Extended Bose–Hubbard model on the hyperkagome lattice at fixed chemical potential: moment bootstrap

Each site of the infinite hyperkagome lattice (corner-sharing triangles in three dimensions) holds any number of bosons, n = b†b. A site has 4 neighbours.
H = −Σ_⟨ij⟩ (b_i†b_j + h.c.) + ½ Σ_⟨ij⟩ n_i n_j + 2 Σ n_i(n_i − 1) − 6 Σ n_i.
Bound e, the lowest energy per site over all particle numbers.

Bounds and proved ranges are rounded outwards (lower ends down, upper ends up). Gaps come from the rounded bounds.

For a first lower bound, dropping (b_i − b_j)†(b_i − b_j) ≥ 0 and n_i n_j ≥ 0 from every bond leaves 2n(n − 1) − 10n on each site. For n = 0, 1, 2, … this convex function starts 0, −10, −16, −18, −16, −10, so e ≥ −18.

Trial states give the upper bounds −9.585 from a mean-field product with ⟨n⟩ = 1.85 and |⟨b⟩| = 1.30; −9.697 from a product of clusters of 3 sites.

The bootstrap works with the moments of a large periodic lattice's ground state, which stays a ground state when averaged over the space group, complex conjugation and the global phase. Let 1 be a neighbour of site 0, and average over the choices. Then
e = −6⟨n⟩ + 2⟨b†²b²⟩ − 4⟨b₀†b₁⟩ + ⟨n₀n₁⟩.
Minimizing this under constraints that the ground state obeys gives a lower bound. For any operators O, the matrix ⟨O†O′⟩ is positive (positivity), and ⟨[H, O]⟩ = 0 (stationarity). As no O can lower the energy, the matrix G(O, O′) = ½⟨O†[H, O′] + O′†[H, O]⟩ is positive too (stability). For example,
G(b, b) = 6⟨n⟩ − 4⟨b†²b²⟩ + 4⟨b₀†b₁⟩ − 2⟨n₀n₁⟩
G(b†, b†) = −6 + 4⟨n⟩ + 4⟨b†²b²⟩ − 4⟨b₀†b₁⟩ + 2⟨n₀n₁⟩
G(n, n) = 4⟨b₀†b₁⟩
G(b², b²) = 8⟨b†²b²⟩ − 8⟨b†³b³⟩ + 8⟨b₀†²b₀b₁⟩ − 4⟨b₀†²b₁†b₀²b₁⟩
G(b†b², b†b²) = 2⟨b†²b²⟩ − 6⟨b†³b³⟩ − 4⟨b†⁴b⁴⟩ + 8⟨b₀†²b₀b₁⟩ − 2⟨b₀†²b₁†b₀²b₁⟩ + 4⟨b₀†³b₀²b₁⟩ − 2⟨b₀†³b₁†b₀³b₁⟩
G(b†², b†²) = −16 + 24⟨n⟩ + 40⟨b†²b²⟩ + 8⟨b†³b³⟩ − 16⟨b₀†b₁⟩ + 16⟨n₀n₁⟩ − 8⟨b₀†²b₀b₁⟩ + 4⟨b₀†²b₁†b₀²b₁⟩
G(b, b†b²) = 2⟨b†²b²⟩ − 4⟨b†³b³⟩ + 4⟨b₀†²b₀b₁⟩ − 2⟨b₀†²b₁†b₀²b₁⟩

The first rung is positivity for the operators 1, b₀², b₀³, and b, b† and n on site 0 and its 4 neighbours. Later rungs add stationarity and stability, which grow with the moments in use, and these groups of operators with their adjoints (not counting any that the first rung has):
hops (8 operators): b_i†b_j, n_j on bonds at site 0
far (48 operators): b within three steps
two-step (28 operators): b_i†b_k for two-step paths that contain site 0, other than the hops
cubics (42 operators): b_i, n_i b_i, n_i b_j, b_i†b_j² on the hops' bonds
pairs (17 operators): b_i², b_i b_j there
quartics (25 operators): b_i†²b_i², b_i†²b_i b_j, n_i n_j there
integers: ⟨O†(n₀ − m)(n₀ − m − 1)O′⟩ is positive, for m = 0…3 and O of degree 2 or less
Each dual certificate is checked in interval arithmetic. Its residual is controlled by a priori bounds ⟨b†ᵏbᵏ⟩ ≤ 3.5, 8.8, 20, 36, … for k = 1, 2, …, which follow from G(bᵏ, bᵏ) ≥ 0.

Each row keeps the earlier constraints. Where there was a choice, the first column shows the gap that each candidate would leave, and the best was taken. Gaps to −9.697 are relative to the size of the best trial state's hopping energy, which is 6.79.
gap if added | added | moments | largest matrix | e ≥ | gap | seconds (other candidates excluded)
– | first rung | 9 | 6 | −12.001 | 34% | 0.03
– | stationarity and stability | 26 | 6 | −12.001 | 34% | 0.02
hops 8.8%, far 34%, two-step 13%, cubics 13%, pairs 34%, quartics 34%, integers 34% | hops | 73 | 14 | −10.292 | 8.8% | 0.04
far 8.8%, two-step 6.3%, cubics 6.9%, pairs 7.3%, quartics 6.6%, integers 8.8% | two-step | 162 | 42 | −10.124 | 6.3% | 0.09
far 6.2%, cubics 5.5%, pairs 5.0%, quartics 4.7%, integers 6.3% | quartics | 333 | 67 | −10.014 | 4.7% | 0.3
far 4.6%, cubics 4.3%, pairs 4.6%, integers 4.7% | cubics | 610 | 67 | −9.986 | 4.3% | 1
far 3.5%, pairs 4.3%, integers 4.2% | far | 1690 | 67 | −9.938 | 3.5% | 9
pairs 3.5%, integers 3.5% | pairs | 1692 | 67 | −9.938 | 3.5% | 8
– | integers | 1702 | 67 | −9.938 | 3.5% | 12
The last rung has 112 stationarity equations. Its gap is 5.0% without stability, 4.5% without cubics, 4.2% without far, 4.2% without hops, 4.2% without two-step, 4.2% without quartics, 3.6% without stationarity and still 3.5% without integers or without pairs.

Some optimal moments of the first and last rungs follow. They are uncertified, and quantities at an optimum use their unrounded values. Extremizing a moment on the last rung, with the energy held below the best trial state's, proves a range for it. A dash marks a first-rung moment that isn't in e, or a range that wasn't calculated.
moment | first rung | last rung | proved range
⟨n⟩ | 2.00 | 1.87 | 1.76 to 1.95
⟨b†²b²⟩ | 2.00 | 2.43 | 2.10 to 2.66
⟨b₀†b₁⟩ | 2.00 | 1.73 | 1.56 to 1.79
⟨n₀n₁⟩ | 4.000 | 3.338 | –
⟨b†³b³⟩ | – | 2.087 | –
At the last optimum, G(b, b†b²)² ≤ G(b, b) G(b†b², b†b²) reads 0.983² ≤ 1.73 × 5.17. The density is strictly between 1 and 2, which excludes a Mott insulator of integer filling. In all, −9.938 ≤ e ≤ −9.697. Fitted to the last rung's moments, the operator A ≈ b₀ + 0.38n₀b₀ − 0.44 Σ_j b_j + 0.029n₀ Σ_j b_j − 0.0032 Σ_j n_j b_j has ⟨A†A⟩ = 0.0024 before rounding, against 1.9 for its first term alone, so its square is a nearly tight constraint.

With stationarity, stability, hops, two-step and quartics added, at other chemical potentials:
coefficient of Σ n | e ≥ | trial state's e | ⟨n⟩
−4 | −6.61 | −6.32 | 1.30 to 1.65
−5 | −8.23 | −7.92 | 1.48 to 1.82
−7 | −11.98 | −11.64 | 1.83 to 2.16
−8 | −14.11 | −13.75 | 2.00 to 2.34